Ising model on the Cairo pentagonal lattice, with J₁, J₂, J₃, J₅ and h

The infinite Cairo pentagonal lattice has sites (0,0), (4,4) of type A and (1,−3), (−3,−1), (3,1), (−1,3) of type B, repeated with periods (8,0) and (0,8), with metric R² = x² + y². Each site has a spin σ = ±1, and H = Σ J σᵢσⱼ − Σ h σᵢ, counting each pair once, with couplings labelled by symmetry class.

class | R² | example | pairs per site
1 | 8 | (5,−1) to (3,1), B–B | 1/3
2 | 10 | (0,0) to (3,1), A–B | 4/3
3 | 20 | (3,1) to (−1,3), B–B | 4/3
5 | 32 | (0,0) to (4,4), A–A | 2/3

Bound the ground-state energy per site, E₀, for (J₁, J₂, J₃, J₅, h) = (3, 3, 1, 1, 3), (6, −3, 3, −1, 2), (4, 2, 2, −1, 3), (5, 5, 3, 1, 11), (6, 2, 3, 4, 16) and (10, 2, 3, 2, 12).

With spatial averages M = ⟨σ⟩ and C = ⟨σᵢσⱼ⟩, the energy per site is E = (1/3)J₁C₁ + (4/3)J₂C₂ + (4/3)J₃C₃ + (2/3)J₅C₅ − (1/3)hM_A − (2/3)hM_B. An inequality that holds in every state of a small cluster can be averaged over all the cluster's symmetry images. That makes it a linear constraint on these moments in any configuration, periodic or not. Below, a, b, c, … are the values on a cluster's sites, in order, and brackets give the classes of their pairs. Each step adds a constraint that the last optimum violates, and minimizes E again. The steps were picked from a wider search, with the final certificate known.

For (3, 3, 1, 1, 3), E = −M_A − 2M_B + C₁ + 4C₂ + (4/3)C₃ + (2/3)C₅. Term by term, E ≥ −10 at the moments (M_A, M_B, C₁, C₂, C₃, C₅) = (1, 1, −1, −1, −1, −1).
On the pair a (0,0), b (3,1) [types AB; in class 2], L₁ = ⟨(1−a)(1−b)⟩ = 1 − M_A − M_B + C₂ ≥ 0. It was −2 at the last optimum; now linear programming gives E ≥ −8 at (−1, 1, −1, −1, −1, −1).
On (5,−1), (3,1) [types BB; in class 1], L₂ = ⟨(1−a)(1−b)⟩ = 1 − 2M_B + C₁ ≥ 0. It was −2; now E ≥ −7 at (0, 0, −1, −1, −1, −1).
On the right triangle a (0,0), b (3,1), c (−1,3) [types ABB; ab, ac in class 2; bc in 3], ⟨(a+b+c)²⟩ = 3 + 4C₂ + 2C₃ ≥ 1, as the sum is odd, so L₃ = 1 + 2C₂ + C₃ ≥ 0. It was −2; now E ≥ −13/3 at (0, 0, −1, −1, 1, −1).
On (0,0), (3,1), (4,4) [types ABA; ab, bc in 2; ac in 5], (a+b+c)² ≥ 1 gives L₄ = 1 + 2C₂ + C₅ ≥ 0. It was −2; now E ≥ −4 at (1, 0, −1, 0, −1, −1).
On (0,0), (4,4) [types AA; in class 5], L₅ = ⟨(1−a)(1−b)⟩ = 1 − 2M_A + C₅ ≥ 0. It was −2; now E ≥ −7/2 at (1/2, 0, −1, −1/2, 0, 0).
The certificate is E + 7/2 = (1/2)L₁ + (3/4)L₂ + (4/3)L₃ + (5/12)L₄ + (1/4)L₅ + (1/4)(1 + C₁), in which no term is negative. From above, a search of periodic cells suggests σ = −1 only at (1,−3), (5,−1), (−5,1), (−1,3), (4,4), with periods (8,8), (8,−8) (12-site cell). Per cell 4 of 4, 12 of 16, 8 of 16 and 4 of 8 pairs are antiparallel, which matches the optimum, so E₀ = −7/2.
Relative to the ordering energy (a uniformly random configuration’s energy minus this one’s), 7/2, the gap went 186%, 129%, 100%, 24%, 14%, 0, and dropping one constraint reopens it to 14% (L₁), 43% (L₂), 62% (L₃), 24% (L₄) or 14% (L₅). For general couplings the multipliers are (4J₂ − 8J₃ − 4J₅ + h)/6 on L₁, (8J₃ + 4J₅ + 3h − 4J₂)/12 on L₂, 4J₃/3 on L₃, (4J₂ − 8J₃ + 4J₅ − h)/12 on L₄, (8J₃ + 4J₅ + h − 4J₂)/12 on L₅ and (4J₁ + 4J₂ − 8J₃ − 4J₅ − 3h)/12 on (1 + C₁). Varying J₂ alone, the proof holds for 9/4 ≤ J₂ ≤ 15/4.

For (6, −3, 3, −1, 2), E = −(2/3)M_A − (4/3)M_B + 2C₁ − 4C₂ + 4C₃ − (2/3)C₅. With L₁ to L₅, E ≥ −34/3 at (1, 0, −1, 1, −1, 1).
On the sites of L₁, L₆ = ⟨(1−a)(1+b)⟩ = 1 − M_A + M_B − C₂ ≥ 0. It was −1; now E ≥ −32/3 at (0, 0, −1, 1, −1, 1).
On the sites of L₃, (b+c−a)² ≥ 1 gives L₇ = 1 − 2C₂ + C₃ ≥ 0. It was −2; now E ≥ −22/3 at (1, 0, −1, 0, −1, 1).
On (3,1), (−1,3), (1,5) [types BBB; bc in 1; ab, ac in 3], (a+b+c)² ≥ 1 gives L₈ = 1 + C₁ + 2C₃ ≥ 0. It was −2; now E ≥ −46/9 at (1, 1/3, −1/3, 1/3, −1/3, 1).
The certificate is E + 46/9 = (8/9)L₂ + (4/9)L₆ + (16/9)L₇ + (10/9)L₈ + (2/9)(1 − M_A) + (2/3)(1 − C₅). Take σ = −1 only where y ≡ 1 mod 6 (18-site cell). Per cell 4 of 6, 8 of 24, 16 of 24 and 0 of 12 pairs are antiparallel, which matches the optimum, so E₀ = −46/9.
Relative to the ordering energy, 46/9, the gap went 122%, 109%, 43%, 0, and dropping one constraint reopens it to 24% (L₂), 4.3% (L₆), 70% (L₇) or 43% (L₈). As M_B = 1/3 − (1/6)L₂ + (2/3)L₆ − (1/3)L₇ + (1/6)L₈ − (2/3)(1 − M_A), any configuration within ε of E₀ has 1/3 − 3ε ≤ M_B ≤ 1/3 + (3/2)ε.

For (4, 2, 2, −1, 3), E = −M_A − 2M_B + (4/3)C₁ + (8/3)C₂ + (8/3)C₃ − (2/3)C₅. With L₁ to L₈, E ≥ −4 at (0, 1, 1, 0, −1, 1).
On (3,1), (−1,3) [types BB; in class 3], L₉ = ⟨(1−a)(1−b)⟩ = 1 − 2M_B + C₃ ≥ 0. It was −2; now E ≥ −35/9 at (1/3, 1/3, −1/3, −1/3, −1/3, 1).
On a (0,0), b (3,1), c (−1,3), d (4,4), e (1,5) [types ABBAB; ce in 1; ab, ac, bd, de in 2; bc, be in 3; ae, cd in a further class 4, with R² = 26; ad in 5], ⟨(b+c+2d+2e−a−2)²⟩ = 15 − 4M_A − 16M_B + 4C₁ + 8C₂ + 6C₃ − 4C₅ ≥ 1, so L₁₀ = 7 − 2M_A − 8M_B + 2C₁ + 4C₂ + 3C₃ − 2C₅ ≥ 0. It was −4/3; now E ≥ −23/6 at (1/2, 0, −1, −1/2, 0, 1).
On a (4,4), b (0,0), c (−1,3), d (1,5) [types AABB; cd in 1; bc, da in 2; ab in 5], one of a = b, b ≠ c, c ≠ d, d ≠ a must fail. Their failure rates obey (1 − C₅)/2 + 2(1 + C₂)/2 + (1 + C₁)/2 ≥ 1, or L₁₁ = 2 + C₁ + 2C₂ − C₅ ≥ 0. It was −1; now E ≥ −11/3 at (5/9, 1/9, −1/3, −1/3, −1/3, 1).
On the sites of L₁₀, ⟨(2b+c+2d+2e−a−1)²⟩ = 15 − 2M_A − 10M_B + 4C₁ + 10C₂ + 12C₃ − 4C₅ ≥ 1, so L₁₂ = 7 − M_A − 5M_B + 2C₁ + 5C₂ + 6C₃ − 2C₅ ≥ 0. It was −4/9; now E ≥ −18/5 at (2/5, 1/5, −3/5, −2/5, −1/5, 3/5).
On a (0,0), b (3,1), c (−1,3), d (4,4), e (1,5) [types ABBAB], add these lines, whose means follow the arrows:
  −(a + d) → −2M_A
  −2(b + c + e) → −6M_B
  2ce → 2C₁
  2(ac + de) + ab + bd → 6C₂
  2(bc + be) → 4C₃
  −2ad → −2C₅
Over 2⁵ states the least sum is −6, so L₁₃ = 3 − M_A − 3M_B + C₁ + 3C₂ + 2C₃ − C₅ ≥ 0. It was −4/5; now E ≥ −29/9 at (1, −1/3, −1/3, −1/3, −1/3, 1).
The certificate is E + 29/9 = (2/9)L₃ + (1/9)L₅ + (5/9)L₈ + (1/9)L₁₁ + (2/3)L₁₃ + (1/9)(1 − M_A). Take σ = −1 only where y ≡ 1, 3 mod 6 (18-site cell). Per cell 4 of 6, 16 of 24, 16 of 24 and 0 of 12 pairs are antiparallel, which matches the optimum, so E₀ = −29/9.
Relative to the ordering energy, 29/9, the gap went 24%, 21%, 19%, 14%, 12%, 0, and dropping one constraint reopens it to 14% (L₃), 24% (L₈), 3.4% (L₁₁) or 12% (L₁₃). Dropping just L₅ costs nothing. For general couplings the multipliers are (4J₂ + 4J₃ − 2J₁ − 2h)/9 on L₃, (2J₁ + 2J₂ − 4J₃ + 6J₅ + h)/9 on L₅, (J₁ − 2J₂ + 4J₃ − h)/9 on L₈, (2J₁ + 2J₂ − 4J₃ − h)/9 on L₁₁, 2h/9 on L₁₃ and (8J₃ − 4J₁ − 4J₂ − 12J₅ − h)/9 on (1 − M_A). Varying h alone, the proof holds for 2 ≤ h ≤ 4. Above 4 the structure is beaten by σ = −1 only where y ≡ 1 mod 6 (18-site cell), with moments (1, 1/3, −1/3, 1/3, −1/3, 1).

For (5, 5, 3, 1, 11), E = −(11/3)M_A − (22/3)M_B + (5/3)C₁ + (20/3)C₂ + 4C₃ + (2/3)C₅. With L₁ to L₁₃, E ≥ −8 at (1/3, 1/3, −1/3, −1/3, −1/3, −1/3).
On a (1,−3), b (5,−1), c (0,0), d (3,1), e (4,4) [types BBABA], add:
  −e − 2c → −3M_A
  −b − 2(a + d) → −5M_B
  bd → C₁
  2(ac + cd) + de → 5C₂
  2(ab + ad) → 4C₃
  ce → C₅
  bc − be → 0, in class 4
Over 2⁵ states the least sum is −5, so L₁₄ = 5 − 3M_A − 5M_B + C₁ + 5C₂ + 4C₃ + C₅ ≥ 0. It was −4/3; now E ≥ −7 at (0, 1/2, 0, −1/2, 0, 0).
The certificate is E + 7 = (4/3)L₁ + (5/6)L₂ + (2/3)L₃ + (1/6)L₉ + (1/12)L₁₃ + (3/4)L₁₄. Take σ = −1 only where x − y ≡ 0, 6, 10 mod 16 (12-site cell). Per cell 2 of 4, 12 of 16, 8 of 16 and 4 of 8 pairs are antiparallel, which matches the optimum, so E₀ = −7.
Relative to the ordering energy, 7, the gap went 14%, 0, and dropping one constraint reopens it to 14% (L₁), 9.5% (L₂), 2.4% (L₉), 0.68% (L₁₃) or 14% (L₁₄). Dropping just L₃ costs nothing. The simpler choice of σ = −1 only where x − y ≡ 2 mod 4 (6-site cell) has moments (1, 0, 1, 0, −1, 1), so the certificate's nonzero term is L₂ = 2, and it lies (5/6)·2 = 5/3 above the lower bound.

For (6, 2, 3, 4, 16), E = −(16/3)M_A − (32/3)M_B + 2C₁ + (8/3)C₂ + 4C₃ + (8/3)C₅. With L₁ to L₁₄, E ≥ −26/3 at (1/4, 1/2, 0, −1/4, 0, −1/2).
On (5,−1), (0,0), (4,4) [types BAA; ab, ac in 4; bc in 5], (b+c−a)² ≥ 1 gives 1 + C₅ − 2C₄ ≥ 0. On the sites of L₁₀, ⟨(a+b+c+d+e−2)²⟩ = 9 − 8M_A − 12M_B + 2C₁ + 8C₂ + 4C₃ + 2C₅ + 4C₄ ≥ 1, so 4 − 4M_A − 6M_B + C₁ + 4C₂ + 2C₃ + C₅ + 2C₄ ≥ 0. Adding these two cancels C₄ and leaves L₁₅ = 5 − 4M_A − 6M_B + C₁ + 4C₂ + 2C₃ + 2C₅ ≥ 0. It was −1; now E ≥ −74/9 at (2/3, 1/3, −1/3, 0, −1/3, 1/3).
The certificate is E + 74/9 = (10/9)L₂ + (4/3)L₅ + (2/9)L₈ + (20/9)L₉ + (2/3)L₁₅. Take σ = −1 only where y ≡ 0, 1, 7, 8, 13, 16, 19 mod 24 (18-site cell). Per cell 4 of 6, 12 of 24, 16 of 24 and 12 of 12 pairs are antiparallel, and the moments are (0, 1/3, −1/3, 0, −1/3, −1), so E₀ = −74/9.
Relative to the ordering energy, 74/9, the gap went 5.4%, 0, and dropping one constraint reopens it to 22% (L₂), 22% (L₅), 2.2% (L₈), 22% (L₉) or 5.4% (L₁₅). In this structure (0,16) and its periodic copies can each change at no cost, and no two share a term, so the residual entropy is at least (1/18) ln 2 per site.

For (10, 2, 3, 2, 12), E = −4M_A − 8M_B + (10/3)C₁ + (8/3)C₂ + 4C₃ + (4/3)C₅. With L₁ to L₁₅, E ≥ −22/3 at (2/3, 1/3, −1/3, 0, −1/3, 1/3).
On a (1,−3), b (−3,−1), c (5,−1), d (0,0), e (3,1), f (−1,3), g (7,3) [types BBBABBB], add:
  −2d → −2M_A
  −(a + b + c + g) − 2(e + f) → −8M_B
  2ce → 2C₁
  ad + bd + de + df → 4C₂
  ac + ae + bf + cg + ef + eg → 6C₃
  fg − bc → 0, in a further class 9, with R² = 64
Over 2⁷ states the least sum is −6, so L₁₆ = 3 − M_A − 4M_B + C₁ + 2C₂ + 3C₃ ≥ 0. It was −1/3; now E ≥ −106/15 at (3/5, 1/5, −3/5, −1/5, −1/5, 1/5).
The certificate is E + 106/15 = (2/5)L₁ + (28/15)L₂ + (6/5)L₅ + (8/15)L₈ + (2/15)L₁₄ + (4/5)L₁₆. Take σ = −1 only where 4x + 3y ≡ 0, 3, 9, 17, 19, 20, 21, 23, 31, 37 mod 40 (30-site cell). Per cell 8 of 10, 24 of 40, 24 of 40 and 8 of 20 pairs are antiparallel, which matches the optimum, so E₀ = −106/15.
Relative to the ordering energy, 106/15, the gap went 3.8%, 0, and dropping one constraint reopens it to 25% (L₂), 10% (L₅), 3.8% (L₈) or 3.8% (L₁₆). Dropping just L₁ or L₁₄ costs nothing. For general couplings the multipliers are (6J₁ + 8J₂ − 12J₃ − 44J₅ + 5h)/30 on L₁, (4J₁ + 2J₂ − 8J₃ + 4J₅)/15 on L₂, (4J₃ + 8J₅ + 5h − 2J₁ − 16J₂)/30 on L₅, (8J₁ + 4J₂ + 4J₃ − 12J₅ − 5h)/30 on L₈, (2J₁ + 16J₂ − 4J₃ + 12J₅ − 5h)/30 on L₁₄ and (8J₃ + 5h − 4J₁ − 12J₂ − 4J₅)/15 on L₁₆. Varying h alone, the proof holds for 48/5 ≤ h ≤ 64/5. Below 48/5 the structure is beaten by σ = −1 only at (1,−3), (5,−1), (−5,1), (−1,3), (4,4), with periods (8,8), (8,−8) (12-site cell), with moments (1/2, 0, −1, −1/2, 0, 0). Above 64/5 it is beaten by σ = −1 only where y ≡ 1 mod 6 (18-site cell), with moments (1, 1/3, −1/3, 1/3, −1/3, 1).

The searches whose results were kept took 0.8 s.